CO¹³⁺ at a bond length of 0.5 in a magnetic field of 25: finding a lower bound with a short, complete proof

An electron moves around two fixed nuclei on the z axis: A, of charge 8, at z = −0.25, and B, of charge 6, at z = 0.25. Its distances are a from A, b from B and ρ from the axis. A magnetic field of strength 25 is parallel to z. In the symmetric gauge, and with spin left out, it adds 25²/8 times the squared distance from the axis. E is the lowest level with angular momentum 0 about the z axis. In atomic units, without the constant Coulomb energy between A and B,
  H = −∇²/2 + V, with V = −8/a − 6/b + 625ρ²/8.
A large variational calculation gives a computed E, which guides the searches but is not used in the proofs. The task is to prove a lower bound without a basis set, and to find an upper bound.

Use the prolate spheroidal coordinates λ = 2(a + b) and μ = 2(a − b), and let p = λ² − μ², so that λ ≥ 1, −1 ≤ μ ≤ 1 and V = 625(1 − μ²)(λ² − 1)/128 − 56λ/p + 8μ/p. The lowest state is unique and has no nodes, so it is a function of λ and μ. With Δ = ∇²,
  |∇λ|² = 16(λ² − 1)/p, |∇μ|² = 16(1 − μ²)/p, ∇λ·∇μ = 0, Δλ = 32λ/p, Δμ = −32μ/p.

The local energy of φ = exp(−S) is
  W = Hφ/φ = V + ΔS/2 − |∇S|²/2.
For any state ψ of this form, integration by parts gives ⟨ψ|H − W|ψ⟩ = ∫|∇ψ − ψ∇φ/φ|²/2 ≥ 0, so E ≥ inf W (Barta's inequality). Here S must be finite inside the region. It may have cusps, but no kink across a surface, which would add a delta function to W. To be checked by hand, the proof must be short, so allow at most 25 terms in the numerator of W minus a constant, as one fraction in λ and μ. Limits are for ε → 0⁺. Proved bounds are rounded outwards, the window comes from the printed bounds, and its percentage is rounded up.

A beam search adds simple terms to S one at a time, within that limit, with constants sized from the variational calculation. At each step it keeps up to three forms of S, judged by their gap to the computed E and the length of the numerator, and in all it tries about 150. The steps below retrace the start of the winning form, and show in hindsight that all but the last fall short of the final bound. Each new term is compared with others that are picked afterwards, from those that do clearly worse, or from the best few of those that are too long for the search.

Start with S = αλ + βμ, for which
  W = −8α²(λ² − 1)/p − 8β²(1 − μ²)/p + 625(1 − μ²)(λ² − 1)/128 + 8(2α − 7)λ/p + 8(1 − 2β)μ/p.
A search over simple configurations finds a few that bound inf W from above.
  At λ = 1 + ε, μ = −1 (at A), εW tends to C₁ = 8α + 8β − 32, which must not be negative.
  At λ = 1 + ε, μ = 1 (at B), εW tends to C₂ = 8α − 8β − 24, which must not be negative.
  At λ = 1.5, μ = 1 (on the axis, 0.13 from B), W is W₁ = −8α² + 96α/5 − 64β/5 − 304/5.
So inf W ≤ W₁ + 13C₁/5 + C₂ = −8α² + 48α − 168 = −96 − 8(α − 3)². Whatever the coefficients, that is at most −96.

Some candidates for a term γf, with all the coefficients optimized (computed):
  f | terms in the numerator | best γ | inf W
  λμ⁴ | 16 | −0.34 | −55
  μ/λ | 16 | no gain (meaning under about 1% of what is left to gain)
  μ²/(3 + λ) | 34 | −3.2 | −48
  μ² | 10 | −0.73 | −48
  μ²/λ² | 17 | −1.2 | −66
Another candidate within the limit, ln(1 + μ²), does better at this step. But the winning form has f = μ², for which Δf = 32(1 − 3μ²)/p, so that S = αλ + βμ + γμ².
The winning form has two more terms, μ³ and λ²(1 − μ²), which raise inf W to about −44.0 (computed). But no short proof is found beyond this step, so stop here.
This step's optimum has α ≈ 2.28, β ≈ 0.588 and γ ≈ −0.730, and gives inf W ≈ −47.6. To leave room to round the coefficients, aim for E ≥ −48. No short proof of that is found, so settle for E ≥ −50. The best bound proved along the way is E ≥ −44.4, with S = 11λ/5 + 21μ/20 − 7μ²/10 − μ³/4 + 3λ²(1 − μ²)/40, but its proof is not short enough to check by hand.

Round the coefficients to fractions one at a time, optimizing the rest again. Repeat with larger denominators, and keep the shortest proof found. With S = 9λ/4 + μ/2 − 3μ²/4,
  ∂S/∂λ = 9/4
  ∂S/∂μ = 1/2 − 3μ/2
  ΔS = −8(3 − 9λ + 2μ − 9μ²)/p
Multiply W + 50 by D = 128(λ² − μ²), which is positive, one part at a time:
  D(V + 50) = −7168λ + 1024μ + 5775λ² − 5775μ² + 625λ⁴ − 625μ⁴ − 625λ⁴μ² + 625λ²μ⁴
  DΔS/2 = −1536 + 4608λ − 1024μ + 4608μ²
  D|∇S|²/2 = 5184(λ² − 1) + 256(1 − 3μ)²(1 − μ²)
    = −4928 − 1536μ + 5184λ² + 2048μ² + 1536μ³ − 2304μ⁴
  N = D(W + 50) = 3392 − 2560λ + 1536μ + 591λ² − 3215μ² − 1536μ³ + 625λ⁴ + 1679μ⁴ − 625λ⁴μ² + 625λ²μ⁴
Put λ = 1 + w and μ = 2v − 1, with 0 ≤ v ≤ 1 and w ≥ 0. Then
  N = 512 − 9216v − 128w + 58368v² + 1216w² − 86016v³ + 20000v²w + 10000vw² + 36864v⁴ − 40000v³w + 10000vw³ + 20000v⁴w − 20000v³w² − 10000v²w³ + 2500vw⁴ + 10000v⁴w² − 2500v²w⁴
Rounding each coefficient down gives N ≥ 2Q, where
  Q = 256 − 4610v − 64w + 29150v² + 605w² − 43050v³ + 10000v²w + 5000vw² + 18400v⁴ − 20000v³w + 5000vw³ + 10000v⁴w − 10000v³w² − 5000v²w³ + 1250vw⁴ + 5000v⁴w² − 1250v²w⁴
    = 240(1 − 9v)²(1 − v)² + 10(1 − 7w)² + 50v(1 − v)(78v + 100w² + 300w³ + 75w⁴)/3 + 16v²(1 − v)²(26v + 625w) + 8v(1 − v²)(156v² + 625w²)/3 + 2(1 − v)³(9 + 312v + 2500v²w²)/3 + 5000vw²(1 − v²)²/3 + 76w + 136v² + 115w²
In the final forms, every term is a product of squares and of factors that are nonnegative in the allowed ranges, so W ≥ −50 everywhere, and E ≥ −50.

For an upper bound, try ψ = P exp(−S), with S = αλ and P a polynomial. With the parameters optimized (computed), a constant polynomial gives −35.29. Add up to three more terms, one at a time, for as long as each closes at least 5% of the gap to the computed E and leaves the working short.
For the first of them, 11 candidates are tried. The best, and a few of those that do clearly worse, would give:
  λ²: −35.36
  λμ²: −38.83
  λμ: −37.46
Keep λμ².
The other 10 are tried for the next term, and are listed in the same way:
  λμ: −41.65
  μ³: −40.90
  μ²: −38.83
  μ⁴: −38.90
Keep λμ.
The other nine are tried for the next term, and are listed in the same way:
  λ²μ²: −41.68
  (1 − μ²)(λ² − 1): −41.70
  μ³: −42.30
  λ³: −41.71
  λ: −41.75
Keep μ³.

Take S = 8λ/3 and P = 3 + 5λμ² − 3λμ − 3μ³. By the variational principle E ≤ ⟨WP² + |∇P|²/2⟩/⟨P²⟩, where ⟨X⟩ is the mean of X with weight exp(−2S). Here
  W = V + ΔS/2 − |∇S|²/2 = 512/(9p) − 625/128 − 40λ/(3p) + 8μ/p − 512λ²/(9p) + 625λ²/128 + 625μ²/128 − 625λ²μ²/128
  P² = 9 − 18λμ + 30λμ² − 18μ³ + 9λ²μ² − 30λ²μ³ + 18λμ⁴ + 25λ²μ⁴ − 30λμ⁵ + 9μ⁶
  |∇P|²/2 = (−8(9μ² − 30μ³ − 56μ⁴ + 81μ⁶) + 144λ(3μ² − 10μ³ − 3μ⁴ + 10μ⁵) + 8λ²(9 − 60μ + 100μ² + 30μ³ − 75μ⁴))/p
The volume element is proportional to λ² − μ², with μ from −1 to 1 and λ from 1 to ∞. Every integrand is then a polynomial times exp(−kλ), and the integrals Aₙ of λⁿ exp(−kλ) obey Aₙ = A₀ + nAₙ₋₁/k.
With the exact means, ⟨P²⟩ ≈ 32.787 and ⟨WP² + |∇P|²/2⟩ ≈ −1386.6, which proves E ≤ −42.29.

Together, −50 ≤ E ≤ −42.29, a window of 7.71. The continuum starts at 12.5, so the state is bound, and the window is at most 15% of its binding energy.